Quenched free energy of a disordered three-state Potts chain in fields

Each site of an infinite chain has one of three colours. A step adds a site, with weight u, v or w for its colour, times x if it repeats the last one. Steps are independently of type A with (x, u) = (2, 6) or B with (x, u) = (6, 3), equally likely, and v = 2 and w = 1 throughout. Bound γ = lim ⟨ln Z⟩/N = −βf per step.

Bounds are rounded outwards (lower ones down, upper ones up), as are the least and greatest ratios below. Gaps come from the printed numbers.

The state is the last colour. From the old state (row) to the new (column), the transfer matrices are A = [12 2 1; 6 4 1; 6 2 2] and B = [18 2 1; 3 12 1; 3 2 6].

By Jensen, averaging Z itself bounds γ from above: (1/2)A + (1/2)B = [30 4 2; 9 16 2; 9 4 8]/2 has the characteristic polynomial 2λ³ − 54λ² + 393λ − 792 and top eigenvalue 16.5994, so γ ≤ 2.8094. Multiplying each type's matrix by some c > 0 only adds ⟨ln c⟩ to γ, but can improve this annealed bound (Morita). Annealing shifts the types' frequencies to 0.421 and 0.579, and c = (7, 5) counters that. It gives [174 24 12; 57 88 12; 57 24 44]/2, with eigenvalue 96.9543, and subtracting (1/2) ln 7 + (1/2) ln 5 leaves γ ≤ 2.7966. Such weights on runs of 2, 3 and 4 steps give 2.7965376, 2.7965376 and 2.7965376. From below, ln Z is convex in the entries' logarithms, so each entry may be replaced by its geometric mean: [14.697 2 1; 4.2426 6.9282 1; 4.2426 2 3.4641] has eigenvalue 16.1250, and γ ≥ 2.7803.

End the product of matrices with the column e = (3, 2, 2), which doesn't change γ. A step M after the k steps W multiplies Z by a weighted mean of the ratios of WMe's components to We's, whatever came earlier. So the mean logarithms of the least and greatest ratio bound γ.
k = 0: Ae = (42, 28, 26): 13 to 14; Be = (60, 35, 25): 25/2 to 20. So (1/2) ln 13 + (1/2) ln(25/2) ≤ γ ≤ (1/2) ln 14 + (1/2) ln 20, or 2.545 ≤ γ ≤ 2.818.
k = 1: AAe = (586, 390, 360): 180/13 to 293/21; ABe = (815, 525, 480): 240/13 to 815/42; BAe = (838, 488, 338): 338/25 to 419/30; BBe = (1175, 625, 400): 16 to 235/12. So (1/4) ln(180/13) + (1/4) ln(240/13) + (1/4) ln(338/25) + (1/4) ln 16 ≤ γ ≤ (1/4) ln(293/21) + (1/4) ln(815/42) + (1/4) ln(419/30) + (1/4) ln(235/12), or 2.730 ≤ γ ≤ 2.804.
k = 2: AAAe = (8172, 5436, 5016): 209/15 to 13.946; AABe = (11310, 7470, 6900): 249/13 to 19.301; ABAe = (11370, 7318, 6680): 167/12 to 13.951; ABBe = (15750, 9950, 9100): 398/21 to 19.326; BAAe = (11688, 6798, 4698): 13.899 to 13.948; BABe = (16200, 9225, 6375): 18.860 to 19.332; BBAe = (16398, 8708, 5518): 13.795 to 13.956; BBBe = (22800, 11425, 7175): 287/16 to 912/47. The unrounded ratios give 2.780 ≤ γ ≤ 2.799.
k = 3: AAAAe = (113952, 75792, 69936): 13.942 to 13.945; AAABe = (157560, 104640, 96600): 19.249 to 19.281; AABAe = (157756, 104172, 96216): 13.944 to 13.949; AABBe = (218000, 143400, 132600): 19.196 to 19.275; ABAAe = (158550, 102018, 93120): 13.940 to 13.945; ABABe = (219225, 140475, 128400): 19.195 to 19.282; ABBAe = (219710, 138738, 126840): 906/65 to 13.950; ABBBe = (303625, 189675, 174000): 19.062 to 347/18; BAAAe = (162984, 94764, 65484): 13.938 to 13.945; BAABe = (225420, 130470, 90270): 19.192 to 19.287; BABAe = (225976, 128606, 88826): 13.933 to 13.950; BABBe = (312500, 175750, 121750): 19.051 to 19.291; BBAAe = (228678, 121338, 76848): 13.926 to 13.946; BBABe = (316425, 165675, 105300): 19.025 to 19.297; BBBAe = (318098, 159208, 99718): 13.897 to 13.952; BBBBe = (440425, 212675, 134300): 18.614 to 19.317. The unrounded ratios give 2.7912 ≤ γ ≤ 2.7974.

Gaps are relative to the plain annealed bound's excess over the last row's midpoint, 0.0129.
k | sequences | γ ≥ | γ ≤ | gap | time
3 | 16 | 2.7912 | 2.7974 | 48% | <0.01 s
4 | 32 | 2.7944 | 2.7969 | 19% | <0.01 s
5 | 64 | 2.79572 | 2.79667 | 7.4% | <0.01 s
6 | 128 | 2.79621 | 2.79659 | 2.9% | <0.01 s
7 | 256 | 2.79641 | 2.79656 | 1.2% | <0.01 s
8 | 512 | 2.796487 | 2.796545 | 0.45% | <0.01 s
10 | 2,048 | 2.7965298 | 2.7965387 | 0.069% | 0.01 s
12 | 8,192 | 2.7965363 | 2.7965377 | 0.011% | 0.04 s
14 | 32,768 | 2.79653733 | 2.79653755 | 0.0017% | 0.1 s

The periodic chain AB = [225 50 20; 123 62 16; 120 40 20] grows at 2.7968 per step, above γ. Long pure stretches, with eigenvalues 13.9439 and 19.2106, give 2.7953, below γ.